Weighted clusters for the spin-1/2 XXZ model on the square-hexagon-dodecagon lattice, J = (0.2, 1, 0.3), Δ = −0.5

Spins 1/2 sit on the infinite square-hexagon-dodecagon lattice (4.6.12). Its 2D cell has twelve sites (A1 to A12), and A10(−1,1) is A10 shifted by (−1,1) cells. Each cell's 18 bonds form three symmetry classes:
class 1, J₁ = 0.2: A1–A4, A2–A3, A5–A6, A7–A9, A8–A11, A10–A12 (making dimers)
class 2, J₂ = 1: A1–A2, A3–A4, A5–A11, A6–A8, A7–A10, A9–A12 (making dimers)
class 3, J₃ = 0.3: A1–A5, A2–A10(−1,1), A3–A8(0,1), A4–A9, A6–A7, A11–A12(−1,0) (making dimers)
H = Σ J (SˣᵢSˣⱼ + SʸᵢSʸⱼ + Δ SᶻᵢSᶻⱼ) counts each bond once, with Δ = −0.5 and ħ = 1. Bound the ground-state energy per site, e.

Bounds are rounded outwards (lower ones down, upper ones up). Gaps and percentages come from the printed numbers.

Let t₁, t₂, t₃ be the means of ⟨SˣSˣ + SʸSʸ⟩ over each class and z₁, z₂, z₃ those of ⟨SᶻSᶻ⟩ over each class. Then e = 0.1 t₁ + 0.5 t₂ + 0.15 t₃ − 0.05 z₁ − 0.25 z₂ − 0.075 z₃. One bond splits by its total Sᶻ, with levels −0.075, 0.125, −0.025 in class 1; −0.375, 0.625, −0.125 in class 2; −0.1125, 0.1875, −0.0375 in class 3. Term by term, e ≥ −(1/2) × 0.075 − (1/2) × 0.375 − (1/2) × 0.1125 > −0.2813.

Any state bounds e from above. These repeat a unit along the given cell vectors, perhaps with commuting or disjoint gates on top, so that interval arithmetic can evaluate them on the infinite lattice.
optimized unit | repeated by | e ≤
twelve unentangled spins | (1,0) (0,1) | −0.1875 + 10⁻⁶
twelve spins with 18 commuting gates exp(−iθSᶻSᶻ), one a bond, in local axes | (1,0) (0,1) | −0.2037
one 12-site cluster | (1,0) (0,1) | −0.2054
one 12-site cluster joined by three 4-site gates | (1,0) (0,1) | −0.2076

For Anderson's cluster bound, spread one cell's total couplings, 1.2 for t₁, 6 for t₂, 1.8 for t₃, −0.6 for z₁, −3 for z₂ and −0.9 for z₃, over the matching terms in a cluster, to make an operator W. Averaged over its symmetry copies, ⟨W⟩ = 12e in the ground state, so e ≥ λ/12 for its lowest eigenvalue λ. The weights can be tuned, and other terms added with weights that cancel over equivalent places, since neither changes that average. These are six of 50 clusters tried with tuned weights, each the best trade-off of bound and simplicity in its size range, except V, picked as a weaker contrast:
I, a class-3 bond with its four neighbours: A1, A5, A4, A6, A2, A11
II, a class-2 bond with its four neighbours and two further sites: A1, A2, A3, A4, A5, A10(−1,1), A11, A7(−1,1)
III, a class-2 bond with its four neighbours and four further sites: A1, A2, A3, A4, A5, A10(−1,1), A9, A8(0,1), A11, A7(−1,1)
IV, a square with its four neighbours and four further sites: A1, A2, A3, A4, A5, A9, A8(0,1), A10(−1,1), A11, A12, A6(0,1), A7(−1,1)
V, a hexagon with its six neighbours: A1, A4, A9, A7, A6, A5, A2, A3, A8, A10, A11, A12
VI, a class-1 bond with its four neighbours and eight further sites: A1, A4, A2, A3, A5, A9, A6, A7, A8(0,1), A10(−1,1), A11, A12, A6(0,1), A7(−1,1)

The table has certified lower bounds on e, with the number of free weights in brackets. The gap is from a row's best bound to the best trial state's energy, relative to that energy's magnitude, 0.2076.
cluster | sites | bonds by class | equal weights | tuned weights | added pair terms | added four-site terms | gap | seconds
I | 6 | 2+2+1 | −0.2190 | none free | none free | none free | 5.5% | 0.1
II | 8 | 2+4+2 | −0.2195 | −0.2150 (4) | −0.2150 (6) | −0.2150 (9) | 3.6% | 0.5
III | 10 | 2+4+4 | −0.2211 | −0.2135 (6) | −0.2124 (16) | not run | 2.3% | 0.9
IV | 12 | 2+6+4 | −0.2196 | −0.2124 (2) | −0.2123 (4) | not run | 2.3% | 1
V | 12 | 6+6+3 | −0.2148 | −0.2146 (2) | none free | not run | 3.4% | 0.5
VI | 14 | 4+6+5 | −0.2200 | −0.2115 (12) | −0.2113 (52) | not run | 1.8% | 13
On VI, tuned weights close 69% of the gap from −0.2200 and added pair terms 1.6%. The 10 sites of III beat the 12 of V by 0.0022.

Number the sites of IV from 1 to 12. Each row's terms share its weight evenly.
for | terms | equal weight | mean in a ground state of that W | tuned weight
t₁ | 1–4, 2–3 | 1.2 | −0.279 | 1.2
t₂ | 1–2, 3–4 | 2 | −0.353 | 3.4
t₂ | 5–9, 6–10, 7–11, 8–12 | 4 | −0.458 | 2.6
t₃ | 1–5, 2–8, 3–7, 4–6 | 1.8 | −0.179 | 1.8
z₁ | 1–4, 2–3 | −0.6 | −0.047 | −0.6
z₂ | 1–2, 3–4 | −1 | −0.106 | −0.9
z₂ | 5–9, 6–10, 7–11, 8–12 | −2 | −0.208 | −2.1
z₃ | 1–5, 2–8, 3–7, 4–6 | −0.9 | −0.012 | −0.9
Equal weights let t₂ be −0.458 on 5–9 but −0.353 on the equivalent 1–2. Tuning gives these two terms the weights 0.65 and 1.7, and both means become −0.404 in a mixture of the tuned W's lowest states. For total Sᶻ = 0, 1, 2, 3, 4, W's lowest levels are −2.5479, −2.5233, −2.4663, −2.3785, −2.2547, and no other sector goes below the least of them. With these rounded weights, interval Cholesky factorization proves W ≥ −2.5480, so e ≥ −0.2124.

The best lower bound is the table's entry for VI with added pair terms, whose certificate isn't printed. So −0.2113 ≤ e ≤ −0.2076, which is 0.0201 to 0.0238 below the unentangled state's −0.1875. Quantum Monte Carlo on 768 sites at temperature 1/40 gives an uncertified −0.2084 ± 0.0001, 78% of the way from the lower bound to the upper.
uncertified mean | optimum of cluster VI | best trial state | difference × coefficient in e
t₁ | −0.2004 | −0.1926 | 0.0008
t₂ | −0.4044 | −0.3973 | 0.0036
t₃ | −0.1960 | −0.1869 | 0.0014
z₁ | −0.0130 | −0.0100 | −0.0002
z₂ | −0.1547 | −0.1477 | −0.0018
z₃ | −0.0141 | −0.0117 | −0.0002
The last column adds up to 0.0036, which differs from cluster VI's gap of 0.0037 owing to rounding.

Retuning cluster IV, without added terms, at other values of Δ gives these bounds, beside some of its uncertified means:
Δ | e ≥ | z₁ | z₂ | z₃
−1.1 | −0.2063 | 0.25 | 0.25 | 0.25
−0.9 | −0.1899 | −0.02 | −0.05 | −0.02
−0.7 | −0.1986 | −0.02 | −0.10 | −0.02
−0.3 | −0.2305 | −0.01 | −0.19 | −0.01
−0.1 | −0.2514 | −0.01 | −0.21 | −0.01
0.3 | −0.2975 | −0.02 | −0.23 | −0.01
Used as a trial state at another Δ, the original ground state has energy e + (0.1 z₁ + 0.5 z₂ + 0.15 z₃)(Δ + 0.5), which can't be below that row's bound. Since e ≤ −0.2076, Δ = −0.1 gives 0.1 z₁ + 0.5 z₂ + 0.15 z₃ ≥ (−0.2514 + 0.2076)/0.4 ≥ −0.110 and Δ = −0.7 gives 0.1 z₁ + 0.5 z₂ + 0.15 z₃ ≤ (−0.1986 + 0.2076)/(−0.2) ≤ −0.045.